Is there a bond in the 2pσ state of BeHe⁵⁺?

An electron in ℝ³ has H = −½Δ − 4/r_A − 2/r_B in atomic units, with A and B fixed R apart. In ξ = (r_A+r_B)/R and η = (r_B−r_A)/R, the level that becomes 2p in the united atom, 2pσ, has axial angular momentum m = 0, no node in ξ and one node in η. With its energy E(R), does W = E + 8/R have a well, or dip under its limit at infinite R?

Bounds are rounded outwards (lower ones down, upper ones up), with distances after "good to" rounded up. The percentage and the limit on t come from the printed numbers, and are rounded down.

1sσ and 2pσ never cross, so at large R they end at −8 (n = 1 on A) and −2 (n = 1 on B) (in a tie B's state is lower, as it feels the larger neighbour), 2pσ with parabolic numbers n₁ = 0, n₂ = 0. There W ≈ −2 + 4/R (uncertified), which repels at long range through the charges 4 and 1 of the fragments.

With E = −2p²/R², 2r_Ar_B(H−E) is the sum of X = −∂(ξ²−1)∂ + p²(ξ²−1) − 6Rξ on ξ > 1 and Y = −∂(1−η²)∂ + p²(1−η²) − 2Rη on |η| < 1. X's lowest eigenvalue α and Y's second β grow with p and cancel at the level, so 2pσ lies above a trial energy exactly when α + β > 0 there. On Laguerre and Legendre series, X and Y are diagonal plus a sum of squares. Dropping the squares beyond a cut gives exact floors under α and β, and zeroing the coefficients beyond it gives ceilings. At R = 2.3, cuts at N Laguerre and L Legendre terms give:
N | L | W ≥ | W ≤ | above −2?
2 | 3 | −3.80 | −0.24 | undecided
2 | 5 | −0.44 | −0.36 | yes
2 | 7 | −0.37 | −0.36 | yes

By the virial theorem the product RE falls as R grows, with slope −⟨−½Δ⟩. So a floor under E at R keeps W ≥ −2 inwards as far as (RE + 8)/(−2). From R = 25:
E(25) ≥ −2.17, so RW ≥ 25×(−2.17) + 8 = −46.25, good to 23.2.
E(23.2) ≥ −2.18, so RW ≥ 23.2×(−2.18) + 8 = −42.576, good to 21.3.
E(21.3) ≥ −2.19, so RW ≥ 21.3×(−2.19) + 8 = −38.647, good to 19.4.
E(19.4) ≥ −2.21, so RW ≥ 19.4×(−2.21) + 8 = −34.874, good to 17.5.
E(17.5) ≥ −2.23, so RW ≥ 17.5×(−2.23) + 8 = −31.025, good to 15.6.
E(15.6) ≥ −2.26, so RW ≥ 15.6×(−2.26) + 8 = −27.256, good to 13.7.
E(13.7) ≥ −2.3, so RW ≥ 13.7×(−2.3) + 8 = −23.51, good to 11.8.
E(11.8) ≥ −2.34, so RW ≥ 11.8×(−2.34) + 8 = −19.612, good to 9.9.
E(9.9) ≥ −2.41, so RW ≥ 9.9×(−2.41) + 8 = −15.859, good to 8.
E(8) ≥ −2.51, so RW ≥ 8×(−2.51) + 8 = −12.08, good to 6.1.
E(6.1) ≥ −2.66, so RW ≥ 6.1×(−2.66) + 8 = −8.226, good to 4.2.
E(4.2) ≥ −2.97, so RW ≥ 4.2×(−2.97) + 8 = −4.474, good to 2.3.
E(2.3) ≥ −3.85, so RW ≥ 2.3×(−3.85) + 8 = −0.855, good to 0.5.
E(0.5) ≥ −5.36, so RW ≥ 0.5×(−5.36) + 8 = 5.32, which isn't negative.
These 14 steps (0.1 s) prove W ≥ −2 for all R ≤ 25. They exclude neither a well above −2 nor one beyond 25. The 4/R alone would allow steps of 4/2 ≈ 2; the first is 1.8, and the shortest but the last 1.8.

At R = 2.3, E ≤ −3.846 lies at least 1.84 under −2, which is at least 52.9% of the repulsion 8/2.3. Multiplying both charges by t and dividing R by t multiplies E by t² and the repulsion by t³, so 2pσ would dip under its limit for t < 0.529.